BN¹¹⁺ at a bond length of 0.15: bounding the mean distance from the nucleus of charge 5 from both sides by a moment bootstrap

An electron moves around two fixed nuclei on the z axis: A, of charge 7, at z = −0.075, and B, of charge 5, at z = 0.075. Its distances are a from A and b from B. E is the ground-state energy. In atomic units, without the constant Coulomb energy between A and B,
  H = −∇²/2 + V, with V = −7/a − 5/b.
Take it as known from a trial state that E ≤ −54.5674. The trial state's other means are not bounds, however. The task is to bound the mean distance from the nucleus of charge 5 in the exact state, without a basis set.

The configurations are |a − b| ≤ 0.15 ≤ a + b. Let c = (a² + b² − 0.0225)/(2ab), the cosine of the angle between the directions to A and B. The lowest state is unique and has no nodes, so it is a function of a and b. With Δ = ∇²,
  |∇a|² = 1, |∇b|² = 1, ∇a·∇b = c, Δa = 2/a, Δb = 2/b.
The quantity to bound is the mean of O = b. In the trial state, which comes from a large variational calculation, this mean is about 0.188 (computed).

Let ψ be the lowest state, ⟨X⟩ the mean of X with weight |ψ|², and g = ∇ ln ψ. For any function f, ⟨f(H − E)⟩ = 0, which after integrating by parts reads
  ⟨f|g|²/2 + f(V − E) − Δf/4⟩ = 0.
For any vector field Y, integrating by parts gives
  ⟨Y·g + div Y/2⟩ = 0,
where div(h∇v) = ∇h·∇v + hΔv. Here Y and ∇f must stay bounded near the charges, have no jumps, and grow at most like a power, so that no boundary term is left. The bootstrap keeps a few of these identities, forgets that they come from a wave function, and allows any probability distribution of the configuration and of g that satisfies them. The bound is the most extreme mean of any allowed distribution. An identity that this distribution already satisfies can't improve it alone. One that it violates may not either, if other distributions tie with it. To prove a bound, add the identities with multipliers, so that f and Y become sums. Completing the square in g gives
  ⟨f(V − E) − Δf/4 + div Y/2 − |Y|²/(2f)⟩ ≤ 0, provided that f ≥ 0.
As f ≥ 0, this stays true with E raised to −54.5674. Call the function in these brackets U. Then if O + U ≥ C everywhere, ⟨O⟩ ≥ C, and if O − U ≤ C everywhere, ⟨O⟩ ≤ C. “Proved” means that this was verified rigorously for all configurations by Bernstein subdivision. Proved bounds are rounded outwards. Limits are for ε → 0⁺, and a vanishing probability can still add to a mean that is large there. The distributions are rounded, so they meet even the kept identities only to within about 3% of their terms.

Each round scans a list of 26 simple identities for single additions, taking each f with its matching Y. It also looks for groups, by adding all the identities up to some degree and, if they gain, dropping the least useful in turn. It sets aside additions that gain too little, are numerically doubtful, or would bring more than 6 new identities or 14 in all. Of the rest it keeps the one with the largest estimate of ln(old gap/new gap)/(n + 1), even if another has a better bound. Here n is the number of identities added, and the gap is to the trial state's mean of O. Any other additions shown are picked afterwards, and only if their bounds are worse and don't nearly tie. The tests on the distributions also come afterwards, and play no part in the choice.

First the lower bound. Start with (1), (2) and (3):
  (1) f = 1: ⟨|g|²⟩/2 − 7⟨1/a⟩ − 5⟨1/b⟩ − E = 0.
  (2) Y = ∇a: ⟨∇a·g⟩ + ⟨1/a⟩ = 0.
  (3) Y = ∇b: ⟨∇b·g⟩ + ⟨1/b⟩ = 0.
With f = 0.00057 and Y = 0.004∇a + 0.006∇b, ⟨O⟩ ≥ 0.055 is proved.
The allowed distribution with the smallest ⟨O⟩ is about this one (computed), which no wave function has:
  probability 1 at a = 0.206, b = 0.056 (on the axis, on the side of B), with g = −7.02∇a − 10.5∇b
  probability 13ε at a = ε, b = 0.15 + ε (at A), with g = −7.02∇a − 10.5∇b

Round 1. Some of the candidate identities, tested on this distribution with E = −54.5674:
  (4) f = a: ⟨a|g|²⟩/2 − ⟨1/a⟩/2 − 7 − 5⟨a/b⟩ − E⟨a⟩ = 0.
    Here the left side is 31.6 − 8.9 − 7.0 − 18.4 + 11.2 ≈ 8.5.
  (5) Y = a∇a: ⟨a∇a·g⟩ + 3/2 = 0.
    Here the left side is −3.61 + 1.50 ≈ −2.11.
  (6) Y = a∇b: ⟨a∇b·g⟩ + ⟨a/b⟩ + ⟨c⟩/2 = 0.
    Here the left side is −3.61 + 3.68 + 0.50 ≈ 0.57.
  (7) f = b: ⟨b|g|²⟩/2 − ⟨1/b⟩/2 − 5 − 7⟨b/a⟩ − E⟨b⟩ = 0.
    Here the left side is 8.6 − 8.9 − 5.0 − 15.6 + 3.1 ≈ −17.8.
  (8) Y = b∇a: ⟨b∇a·g⟩ + ⟨b/a⟩ + ⟨c⟩/2 = 0.
    Here the left side is −0.98 + 2.22 + 0.50 ≈ 1.74.
  (9) Y = b∇b: ⟨b∇b·g⟩ + 3/2 = 0.
    Here the left side is −0.98 + 1.50 ≈ 0.52.
Adding identities to those kept so far would give (computed):
  (4), (5) and (6): ⟨O⟩ ≥ 0.151
  (7), (8) and (9): ⟨O⟩ ≥ 0.107
Keep (4), (5) and (6). Leaving one of them out would give, for example (computed):
  (4) and (5) alone: ⟨O⟩ ≥ 0.089
  (4) and (6) alone: ⟨O⟩ ≥ 0.124
With f = 0.01194 + 0.0071a and Y = (0.099 − 0.16a)∇a + (0.022 + 0.3a)∇b, ⟨O⟩ ≥ 0.15 is proved.
The allowed distribution with the smallest ⟨O⟩ is about this one (computed), which no wave function has:
  probability 0.48 at a = 0.111, b = 0.102 (on the side of B), with g = −6.38∇a − 4.34∇b
  probability 0.27 at a = 0.077, b = 0.227 (on the axis, on the side of A), with g = −6.94∇a − 3.61∇b
  probability 0.25 at a = 0.28, b = 0.13 (on the axis, on the side of B), with g = −3.89∇a − 7.61∇b
  probability 0.0077ε at a = 1/ε + 0.15, b = 1/ε (far away, on the axis, on the side of B), with g = 22.5∇a − 42.3∇b

Round 2. Some of the candidate identities, tested on this distribution with E = −54.5674:
  (7) as above.
    Here the left side is 8.54 − 3.91 − 5.00 − 9.47 + 8.21 ≈ −1.63.
  (9) as above.
    Here the left side is −1.39 + 1.50 ≈ 0.11.
  (8) as above.
    Here the left side is −1.49 + 1.35 + 0.26 ≈ 0.12.
  (10) f = a²: ⟨a²|g|²⟩/2 − 3/2 − 5⟨a²/b⟩ − 7⟨a⟩ − E⟨a²⟩ = 0.
    Here the left side tends to +∞.
  (11) f = ab: ⟨ab|g|²⟩/2 − ⟨a/b⟩/2 − ⟨b/a⟩/2 − 5⟨a⟩ − 7⟨b⟩ − ⟨c⟩/2 − E⟨ab⟩ = 0.
    Here the left side tends to +∞.
  (12) Y = ab∇a: ⟨ab∇a·g⟩ + 3⟨b⟩/2 + ⟨ac⟩/2 = 0.
    Here the left side tends to −∞.
  (13) Y = ab∇b: ⟨ab∇b·g⟩ + 3⟨a⟩/2 + ⟨bc⟩/2 = 0.
    Here the left side tends to −∞.
Adding identities to those kept so far would give (computed):
  (8): ⟨O⟩ ≥ 0.155
  (7), (8) and (9): ⟨O⟩ ≥ 0.155
  (7), (9) and (10): ⟨O⟩ ≥ 0.175
  (11), (12) and (13): ⟨O⟩ ≥ 0.156
Keep (7), (9) and (10). Leaving one of them out would give, for example (computed):
  (7) and (9) alone: ⟨O⟩ ≥ 0.155
  (7) and (10) alone: ⟨O⟩ ≥ 0.169
With f = 0.01804 − 0.012a − 0.0135b + 0.02a² and Y = (0.1087 − 0.2a)∇a + (0.044 + 0.22a − 0.07b)∇b, ⟨O⟩ ≥ 0.1743 is proved.
The allowed distribution with the smallest ⟨O⟩ is about this one (computed), which no wave function has:
  probability 0.38 at a = 0.071, b = 0.158 (on the side of A), with g = −6.24∇a − 3.2∇b
  probability 0.28 at a = 0.259, b = 0.196 (on the side of B), with g = −4.18∇a − 6.4∇b
  probability 0.24 at a = 0.168, b = 0.067 (on the side of B), with g = −4.79∇a − 4.86∇b
  probability 0.1 at a = 0.29, b = 0.44 (on the axis, on the side of A), with g = −4.92∇a − 7.47∇b

Round 3. Some of the candidate identities, tested on this distribution with E = −54.5674:
  (13) as above.
    Here the left side is −0.339 + 0.253 + 0.058 ≈ −0.028.
  (8) as above.
    Here the left side is −1.61 + 1.30 + 0.28 ≈ −0.03.
  (14) Y = a²∇b: ⟨a²∇b·g⟩ + ⟨a²/b⟩ + ⟨ac⟩ = 0.
    Here the left side is −0.346 + 0.228 + 0.116 ≈ −0.002.
  (15) Y = b²∇b: ⟨b²∇b·g⟩ + 2⟨b⟩ = 0.
    Here the left side is −0.403 + 0.350 ≈ −0.053.
Adding identities to those kept so far would give (computed):
  (13): ⟨O⟩ ≥ 0.1768
  (8): no gain (meaning under about 1% of what is left to gain)
  (14): ⟨O⟩ ≥ 0.1751
  (15): ⟨O⟩ ≥ 0.1768
  (13) and (14): ⟨O⟩ ≥ 0.1799
Keep (13) and (14). With f = 0.02014 − 0.0079a − 0.0289b + 0.024a² and Y = (0.1068 − 0.138a)∇a + (0.0565 + 0.135a − 0.12b + 0.3a² − 0.34ab)∇b, ⟨O⟩ ≥ 0.1795 is proved.
One more round was tried, but did not end in a better proved bound.

Now the upper bound. Start with (1), (2) and (3).
No bound is found with these alone, so the search first adds (15), (16) and (17):
  (16) f = b²: ⟨b²|g|²⟩/2 − 3/2 − 7⟨b²/a⟩ − 5⟨b⟩ − E⟨b²⟩ = 0.
  (17) Y = b²∇a: ⟨b²∇a·g⟩ + ⟨b²/a⟩ + ⟨bc⟩ = 0.
With f = 0.00164 + 0.1113b² and Y = (0.01146 + 0.78b²)∇a + (0.0082 + 0.38b²)∇b, ⟨O⟩ ≤ 0.196 is proved.
The allowed distribution with the largest ⟨O⟩ is about this one (computed), which no wave function has:
  probability 0.65 at a = 0.088, b = 0.146 (on the side of A), with g = −7∇a − 4.06∇b
  probability 0.18 at a = 0.147, b = 0.297 (on the axis, on the side of A), with g = −7.01∇a − 3.64∇b
  probability 0.17 at a = 0.425, b = 0.275 (on the axis, on the side of B), with g = −7∇a − 3.67∇b
  probability 1.9ε at a = 0.15 + ε, b = ε (at B), with g = −6.99∇a − 5∇b

Round 1. Some of the candidate identities, tested on this distribution with E = −54.5674:
  (7) as above.
    Here the left side is 9.5 − 3.8 − 5.0 − 10.9 + 10.6 ≈ 0.4.
  (8) as above.
    Here the left side is −1.83 + 1.55 + 0.26 ≈ −0.02.
  (5) as above.
    Here the left side is −1.51 + 1.50 ≈ −0.01.
  (4) as above.
    Here the left side is 7.90 − 4.51 − 7.00 − 5.14 + 8.51 ≈ −0.24.
  (12) as above.
    Here the left side is −0.363 + 0.293 + 0.057 ≈ −0.013.
  (9) as above.
    Here the left side is −1.62 + 1.50 ≈ −0.12.
Adding identities to those kept so far would give (computed):
  (8): no gain
  (12): no gain
  (4), (5), (7) and (8): ⟨O⟩ ≤ 0.1913
  (5): no gain
  (9): ⟨O⟩ ≤ 0.1947
Keep (4), (5), (7) and (8). Leaving one of them out would give, for example (computed):
  (5), (7) and (8) alone: ⟨O⟩ ≤ 0.1920
  (4), (7) and (8) alone: ⟨O⟩ ≤ 0.1926
With f = 0.00272 − 0.0026a + 0.018b + 0.0513b² and Y = (0.0138 − 0.03a + 0.15b + 0.375b²)∇a + (0.0208 + 0.14b²)∇b, ⟨O⟩ ≤ 0.1915 is proved.
The allowed distribution with the largest ⟨O⟩ is about this one (computed), which no wave function has:
  probability 0.671 at a = 0.123, b = 0.15 (on the side of A), with g = −6.56∇a − 3.83∇b
  probability 0.16 at a = 0.177, b = 0.327 (on the axis, on the side of A), with g = −7.16∇a − 2.62∇b
  probability 0.11 at a = 0.49, b = 0.34 (on the axis, on the side of B), with g = −6.92∇a − 2.74∇b
  probability 0.055 at a = 0.149, b = 0.026 (on the side of B), with g = −4.76∇a − 7.37∇b
  probability 0.004 at a = 0.003, b = 0.153 (on the axis, on the side of A), with g = −6.82∇a − 3.61∇b

Round 2. Some of the candidate identities, tested on this distribution with E = −54.5674:
  (9) as above.
    Here the left side is −1.55 + 1.50 ≈ −0.05.
  (14) as above.
    Here the left side is −0.380 + 0.208 + 0.116 ≈ −0.056.
  (13) as above.
    Here the left side is −0.350 + 0.259 + 0.066 ≈ −0.025.
  (11) as above.
    Here the left side is 1.79 − 0.56 − 0.70 − 0.86 − 1.35 − 0.28 + 2.19 ≈ 0.23.
  (12) as above.
    Here the left side is −0.369 + 0.289 + 0.058 ≈ −0.022.
Adding identities to those kept so far would give (computed):
  (11), (12) and (13): ⟨O⟩ ≤ 0.1910
  (14): ⟨O⟩ ≤ 0.1910
  (13): ⟨O⟩ ≤ 0.1911
  (9), (13) and (14): ⟨O⟩ ≤ 0.1905
Keep (9), (13) and (14). Leaving one of them out would give, for example (computed):
  (9) and (14) alone: ⟨O⟩ ≤ 0.1909
  (9) and (13) alone: ⟨O⟩ ≤ 0.1909
With f = 0.003436 − 0.0058a + 0.014b + 0.06052b² and Y = (0.01708 − 0.05a + 0.14b + 0.33b²)∇a + (0.02128 − 0.03b − 0.06a² + 0.11ab + 0.22b²)∇b, ⟨O⟩ ≤ 0.1906 is proved.
One more round was tried, but did not end in a better proved bound.

Together, 0.1795 ≤ ⟨O⟩ ≤ 0.1906.